Chiral Rabi model with a cross-Kerr term: lowest level of a sector

A doublet (σz = ±1, σ₊ = σ₋† = |↑⟩⟨↓|) couples to untruncated oscillators a and b. In units of a's quantum,
H = a†a + b†b + 0.05a†a b†b + 0.4(aσ₊ + a†σ₋) + 0.4(b†σ₊ + bσ₋).
Enclose the lowest energy E among the states that H connects to |0,0,↓⟩ (no quanta in a, none in b).

Bounds are rounded outwards (lower ones down, upper ones up). Gaps, misses and percentage errors come from the printed numbers.

aσ₊ annihilates |0,0,↓⟩, and b†σ₊ and a†σ₋ alternately generate |0,0,↓⟩, |0,1,↑⟩, |1,1,↓⟩, |1,2,↑⟩, |2,2,↓⟩, …. In this chain d(n) = ⟨n|H|n⟩ and β(n) = ⟨n−1|H|n⟩², counting sites from 0.
|j,j,↓⟩: d(2j) = j + j + 0.05j² = 0.05j² + 2j, β(2j) = 0.16j.
|j,j+1,↑⟩: d(2j+1) = j + (j+1) + 0.05j(j+1) = 0.05j² + 2.05j + 1, β(2j+1) = 0.16(j+1).
Thus d = 0, 1, 2.05, 3.1, 4.2, 5.3, 6.45, 7.6, … and β = 0, 0.16, 0.16, 0.32, 0.32, 0.48, 0.48, 0.64, ….

For any weight q > 0, a link can lower the energy by at most qψ(n)² + (β/q)ψ(n−1)², by a completed square. So H ≥ diag R, with R(n) = d(n) − q(n) − β(n+1)/q(n+1) and q(0) = 0. The weights q(2j) = j and q(2j+1) = j+1 give
R(2j) = 0.05j² + 2j − j − 0.16 = 0.05j² + j − 0.16,
R(2j+1) = 0.05j² + 2.05j + 1 − (j+1) − 0.16 = 0.05j² + 1.05j − 0.16.
So R = −0.16, −0.16, 0.89, 0.94, 2.04, … and E ≥ R(0) = −0.16.

Now keep sites 0 to 3 exact. For the tail, q(2j) = 1.25j and q(2j+1) = 1.25(j+1) give
R(2j) = 0.05j² + 2j − 1.25j − 0.128 = 0.05j² + 0.75j − 0.128,
R(2j+1) = 0.05j² + 2.05j + 1 − 1.25(j+1) − 0.128 = 0.05j² + 0.8j − 0.378.
Beyond site 3, R(n) ≥ R(5) = 1.422 ≥ x = −0.1493, so there the pivots of H − x, eliminated inwards by p(n) = d(n) − x − β(n+1)/p(n+1), are at least q(n). From q(4) = 2.5, rounding down:
p(3): 3.2493 − 0.32/2.5 → 3.1213
p(2): 2.1993 − 0.32/3.1213 → 2.0967
p(1): 1.1493 − 0.16/2.0967 → 1.0729
p(0): 0.1493 − 0.16/1.0729 → 0.0001
All are positive, so E ≥ −0.1493. The state ψ = (100, −37, 7, −1) has Σψ² = 11419 and Σdψ² = 1369 + 100.45 + 3.1 = 1472.55, and the links subtract 2(3700√0.16 + 259√0.16 + 7√0.32) ≥ 3175.1, so ⟨H⟩ ≤ (1472.55 − 3175.1)/11419 ≤ −0.149.

The coupling lowers the level by S = d(0) − E ≈ 0.149. Each row is a separate certificate, whose pivots keep more digits than the worked ones.
last site kept | lower (pivots) | upper (chain cut there) | gap/S | time
1 | −0.156 | −0.140 | 0.11 | 4 ms
2 | −0.14926 | −0.14870 | 0.0038 | 4 ms
3 | −0.149139 | −0.149121 | 1.2e-4 | 3 ms
4 | −0.14913147 | −0.14913114 | 2.2e-6 | 3 ms
5 | −0.1491313658 | −0.1491313605 | 3.6e-8 | 4 ms

The bound −0.16 misses by 7.3% of S, of which 44% is ⟨R⟩ − R(0) and 56% the dropped squares. Uncertified, ⟨a†a⟩ ≈ 0.00456, ⟨b†b⟩ ≈ 0.126 and ⟨σz⟩ ≈ −0.757.

Second-order perturbation theory about site 0 gives 0 − 0.16/1 ≈ −0.1600, which is too low by 7.3% of S. Fourth order adds (0.16/1²)(0.16/1 − 0.16/2.05) ≈ 0.0131, and the sum, −0.1469, is too high by 1.5% of S.

With the couplings scaled by λ, new round weights, and the miss and S taken from each row's upper bound:
λ | bound from the least R | E | its miss/S
0.25 | −0.0100000 | [−0.0099495, −0.0099494] | 0.51%
0.5 | −0.040000 | [−0.039222, −0.039221] | 2.0%
1.5 | −0.3600 | [−0.3142, −0.3141] | 15%
2 | −0.5700 | [−0.5211, −0.5210] | 9.4%
3 | −1.152 | [−1.033, −1.032] | 12%